Temple and Schur bounds for Mn₃Fe as a square with coupled diagonals

Sites 1, 2, 3 are Mn³⁺ (s = 2); site 4 is Fe³⁺ (s = 5/2). H = Σ J Sᵢ·Sⱼ over 6 bonds (model values, cm⁻¹):
J = 30 on 2–4
J = 12 on 1–2, 2–3
J = 11 on 3–4
J = 10 on 1–4
J = −3 on 1–3
Bound E(S), the lowest energy of total spin S, and find the ground state's spin.

Bounds are rounded outwards (lower ones down, upper ones up), and the squared elements w and the terms of Schur's sum are rounded up. Errors and differences come from the printed numbers.

With S(…) summing spins, H is H₀ = −3 S₁·S₃ + 30 S₂·S₄ + 11 S(1,3)·S(2,4) plus V = S₁·S₂ − S₁·S₄ + S₂·S₃. If S(1,3) and S(2,4) have spins a and b, H₀ has Kambe's levels ε = −7 a(a+1) + 9.5 b(b+1) + 5.5 S(S+1) − 203.25. Piece by piece,
  S₂·S(1,3) ≥ −2×(4 + 1) = −10
  −S₁·S₄ ≥ −2×(5/2) = −5
So V ≥ −10 − 5 = −15.

By Weyl, a sector's nth level is at least its nth ε − 15; ρ is this bound for n = 2. Its first Kambe state has ⟨H⟩ = η ≥ E, where each bond of V adds J × projection factors × the dot product of the groups it joins. V's squared elements w to other states follow from 6j symbols, and only nonzero ones are listed. Temple gives E ≥ η − Σw/(ρ − η) if η < ρ. The Schur complement gives E ≥ L if L < ρ and Σ w/(ε − 15 − L) ≤ η − L.

S = 5/2, 18 multiplets: (a, b) = (4, 3/2) at ε = −259.5, (3, 1/2) at −232, (4, 5/2) at −212, (3, 3/2) at −203.5, …
  η = −259.5 + 1×(1/2)×(2/15)×(−15/2) − 1×(1/2)×(13/15)×(−15/2) + 1×(2/15)×(1/2)×(−15/2) = −257.25, and ρ = −247.
  To (3, 1/2) at −232: w = (1 + 1 − 1)²×3 = 3
  To (4, 5/2) at −212: w = (1 + 1 + 1)²×3 = 27
  To (3, 3/2) at −203.5: w = (2×1 − 13×1 − 2×1)²×3/560 < 0.9054
  To (3, 5/2) at −156: w = (1 + 1 − 1)²×3/35 < 0.08572
  Temple: E ≥ −257.25 − 30.99112/10.25 ≥ −260.274.
  Schur: L = −258.397 works, as 3/11.397 + 27/31.397 + 0.9054/39.897 + 0.08572/87.397 ≤ 0.2633 + 0.86 + 0.0227 + 0.001 = 1.147 ≤ 1.147.

S = 7/2, 18 multiplets: (a, b) = (4, 1/2) at ε = −249.5, (4, 3/2) at −221, (3, 1/2) at −193.5, (4, 5/2) at −173.5, …
  η = −249.5 + 1×(1/2)×(−4/3)×(−5/2) − 1×(1/2)×(7/3)×(−5/2) + 1×(−4/3)×(1/2)×(−5/2) = −243.25, and ρ = −236.
  To (4, 3/2) at −221: w = (1 + 1 + 1)²×245/36 = 61.25
  To (3, 1/2) at −193.5: w = (4×1 + 7×1 − 4×1)²×1/16 = 3.0625
  To (3, 3/2) at −165: w = (1 + 1 − 1)²×7/12 < 0.5834
  Temple: E ≥ −243.25 − 64.8959/7.25 ≥ −252.202.
  Schur: L = −248.311 works, as 61.25/12.311 + 3.0625/39.811 + 0.5834/68.311 ≤ 4.9753 + 0.077 + 0.0086 = 5.0609 ≤ 5.061.

S = 3/2, 15 multiplets: (a, b) = (4, 5/2) at ε = −239.5, (3, 3/2) at −231, (2, 1/2) at −217.5, (1, 1/2) at −189.5, …
  η = −239.5 + 1×(1/2)×(12/35)×(−25/2) − 1×(1/2)×(23/35)×(−25/2) + 1×(12/35)×(1/2)×(−25/2) = −6711/28, between −239.6786 and −239.6785, and ρ = −246.
  To (3, 3/2) at −231: w = (1 + 1 − 1)²×108/35 < 3.086
  To (3, 5/2) at −183.5: w = (12×1 − 23×1 − 12×1)²×27/27440 < 0.5206
  To (4, 7/2) at −173: w = (1 + 1 + 1)²×405/392 < 9.299
  To (3, 7/2) at −117: w = (1 + 1 − 1)²×27/2744 < 0.00984
  Temple fails, as η ≥ ρ.
  Schur: L = −246.467 works, as 3.086/0.467 + 0.5206/47.967 + 9.299/58.467 + 0.00984/114.467 ≤ 6.6082 + 0.0109 + 0.1591 + 0.0001 = 6.7783 ≤ 6.7884.

Diagonalization certifies −257.97807 ≤ E(5/2) ≤ −257.97806. Errors from that upper end, relative to η − E ≈ −257.25 + 257.97806 = 0.72806, with Schur and Ritz keeping the lowest Kambe states exactly:
  Weyl: ≥ −274.5 (2269%)
  Temple: ≥ −260.274 (315%)
  1 state: ≥ −258.397 (58%), ≤ −257.25 (100%)
  2 states: ≥ −258.254 (38%), ≤ −257.348 (87%)
  3 states: ≥ −257.995 (2.3%), ≤ −257.936 (5.8%)
  5 states: ≥ −257.97844 (0.052%), ≤ −257.9754 (0.37%)
  9 states: ≥ −257.97807 (<0.01%), ≤ −257.97806 (<0.01%)
Second-order perturbation theory, −257.25 − 3/27.5 − 27/47.5 − 0.9054/56 − 0.08572/103.5 ≈ −257.945, is too high by 4.5% of η − E.

For other spins Weyl gives E(1/2) ≥ −221 from (1, 1/2), E(9/2) ≥ −215 from (4, 1/2), E(11/2) ≥ −126 from (4, 3/2), and no less for the rest. So S = 5/2 is lowest, by between −248.311 + 257.97806 = 9.66706 and −243.25 + 257.97807 = 14.72807 cm⁻¹.